Three qubits on a triangle with antisymmetric exchange, and one mode with longitudinal coupling

With Pauli matrices X, Y, Z and an untruncated oscillator a, in units of a's quantum,
H = X₁Z₂ − Z₁X₂ − X₁Z₃ + Z₁X₃ + X₂Z₃ − Z₂X₃ + a†a + 0.5(Z₁ − Z₂ + Z₃)(a + a†).
Bound the ground energy E from below, by sums of squares and by constraints on the ground state's moments.

Bounds are rounded outwards (lower ones down, upper ones up). Gaps and percentages come from the printed numbers.

H is real and commutes with Y₁Y₂Y₃(−1)^(a†a). A Ritz state with up to 16 quanta gives E ≤ −4.29369093, which is S ≈ 0.830 below the uncoupled level at −3.464. Dropping the square A†A with A = 0.5(Z₁ − Z₂ + Z₃) + a leaves −0.75 + X₁Z₂ − Z₁X₂ − X₁Z₃ + Z₁X₃ + X₂Z₃ − Z₂X₃ + 0.5(Z₁Z₂ − Z₁Z₃ + Z₂Z₃), so E ≥ −4.5902, a gap of 0.36 S.

Any other squares A†A may be dropped too, if what remains acts on the qubits alone. Letting A combine a, a† and qubit operators of the same symmetry gives −4.2971, closing 99% of that gap. Further terms in A, the best pair first, with the runners-up in brackets:
Z₁Z₃a and Z₁Z₃a†: −4.293730, 99.99% closed (in their place, the pair with Z₁Z₂a would reach about −4.294815 and that with Z₂Z₃a −4.294815).

Pruned and rounded, such a certificate is H = R + Σ Qᵢⱼvᵢ†vⱼ, with Q positive semidefinite and given by its lower triangle:
v = (Z₁, Z₂, Z₃, iZ₁Y₂, iY₁Z₃, iY₂Z₃, iZ₂Y₃, X₁Z₂X₃, Y₁Z₂Y₃, a, a†),
Q = [0.287; −0.292, 0.301; 0.285, −0.292, 0.287; 0.079, −0.085, 0.079, 0.04; −0.259, 0.279, −0.259, −0.123, 0.403; −0.177, 0.191, −0.177, −0.084, 0.274, 0.189; −0.259, 0.279, −0.259, −0.123, 0.401, 0.274, 0.403; −0.093, 0.111, −0.093, −0.085, 0.277, 0.189, 0.277, 0.257; −0.093, 0.111, −0.093, −0.085, 0.277, 0.189, 0.277, 0.255, 0.257; 0.421, −0.412, 0.421, 0.048, −0.158, −0.108, −0.158, 0.126, 0.126, 0.932; 0.079, −0.088, 0.079, 0.048, −0.158, −0.108, −0.158, −0.126, −0.126, 0, 0.068].
Expanding reproduces H's terms with oscillators, here up to adjoints:
Z₁a: 0.421 + 0.079 = 0.5
Z₂a: −0.412 − 0.088 = −0.5
Z₃a: 0.421 + 0.079 = 0.5
a†a: 0.932 + 0.068 = 1
iZ₁Y₂a: −0.048 + 0.048 = 0
iY₁Z₃a: 0.158 − 0.158 = 0
iY₂Z₃a: 0.108 − 0.108 = 0
iZ₂Y₃a: 0.158 − 0.158 = 0
X₁Z₂X₃a: 0.126 − 0.126 = 0
Y₁Z₂Y₃a: 0.126 − 0.126 = 0
What remains is R = −2.492 + X₁Z₂ + Z₁X₃ − 0.548(Y₁Y₂ + X₂X₃) − 0.83Z₁X₂ + 0.584(Z₁Z₂ + Z₂Z₃) − 0.222(X₁X₃ + Y₁Y₃) + 0.072(X₁Z₃ + Z₂X₃) + 0.108Z₁Z₃ + 0.618X₂Z₃, whose lowest eigenvalue gives E ≥ −4.357. This short version closes 79% of the first gap.

Allowing every A that is linear in the oscillator is the same as minimizing ⟨H⟩ over moments of degree 2 with all ⟨A†A⟩ ≥ 0, and gives −4.2936927. An eigenstate also has ⟨[H, O]⟩ = 0.
A ground state has ⟨O†[H, O]⟩ ≥ 0 as well, since O cannot lower its energy. One case limits the fourth moment:
O = a²: ⟨Z₁a†²a − Z₂a†²a + Z₃a†²a + 2a†²a²⟩ ≤ 0.

In the table O runs over the products whose commutator fits the degree, and ⟨Oᵢ†[H, Oⱼ]⟩ is a positive matrix. A row keeps the bound from a subset of its constraints if that came out higher.
constraints | moments | lower bound | gap/S | time
degree 2: squares | 95 | −4.2936927 | 2.1e-6 | 30 ms
and [H, O] | 95 | −4.29369153 | 7.2e-7 | 30 ms
and O†[H, O] | 95 | −4.29369153* | 7.2e-7 | 0.1 s
degree 4: squares alone | 239 | −4.2936927 | 2.1e-6 | 0.1 s
and O†[H, O] for O = a² | 239 | −4.2936924 | 1.8e-6 | 0.2 s
and [H, O] | 239 | −4.29369136 | 5.2e-7 | 0.2 s
and O†[H, O] | 239 | −4.29369136* | 5.2e-7 | 2 s
*Proved, but the solver was too inaccurate to tell whether these constraints give more.
Squares of degree 4 alone gain nothing, as their quartic terms cannot cancel. The solver's residuals are bounded with the ground state's ‖aᵏψ‖ ≤ 1.5ᵏ, which follows from taking those powers for O. Maximizing ⟨H⟩ under the last row's constraints gives E ≤ −4.2936854 with no trial state.

With ⟨H⟩ held below the Ritz bound, the sixth row encloses these moments of the equal mixture of ground states:
moment | first row's optimum (uncertified) | proved
⟨X₁Z₂⟩ | −0.645 | [−0.6448, −0.6447]
⟨Z₁X₂⟩ | 0.251 | [0.2506, 0.2507]
⟨X₁Z₃⟩ | 0.645 | [0.6447, 0.6448]
⟨Z₁X₃⟩ | −0.645 | [−0.6448, −0.6447]
⟨X₂Z₃⟩ | −0.251 | [−0.2507, −0.2506]
⟨Z₂X₃⟩ | 0.645 | [0.6447, 0.6448]
⟨Z₁a⟩ | −0.671 | [−0.6708, −0.6707]
⟨Z₂a⟩ | 0.982 | [0.9823, 0.9824]
⟨Z₃a⟩ | −0.671 | [−0.6708, −0.6707]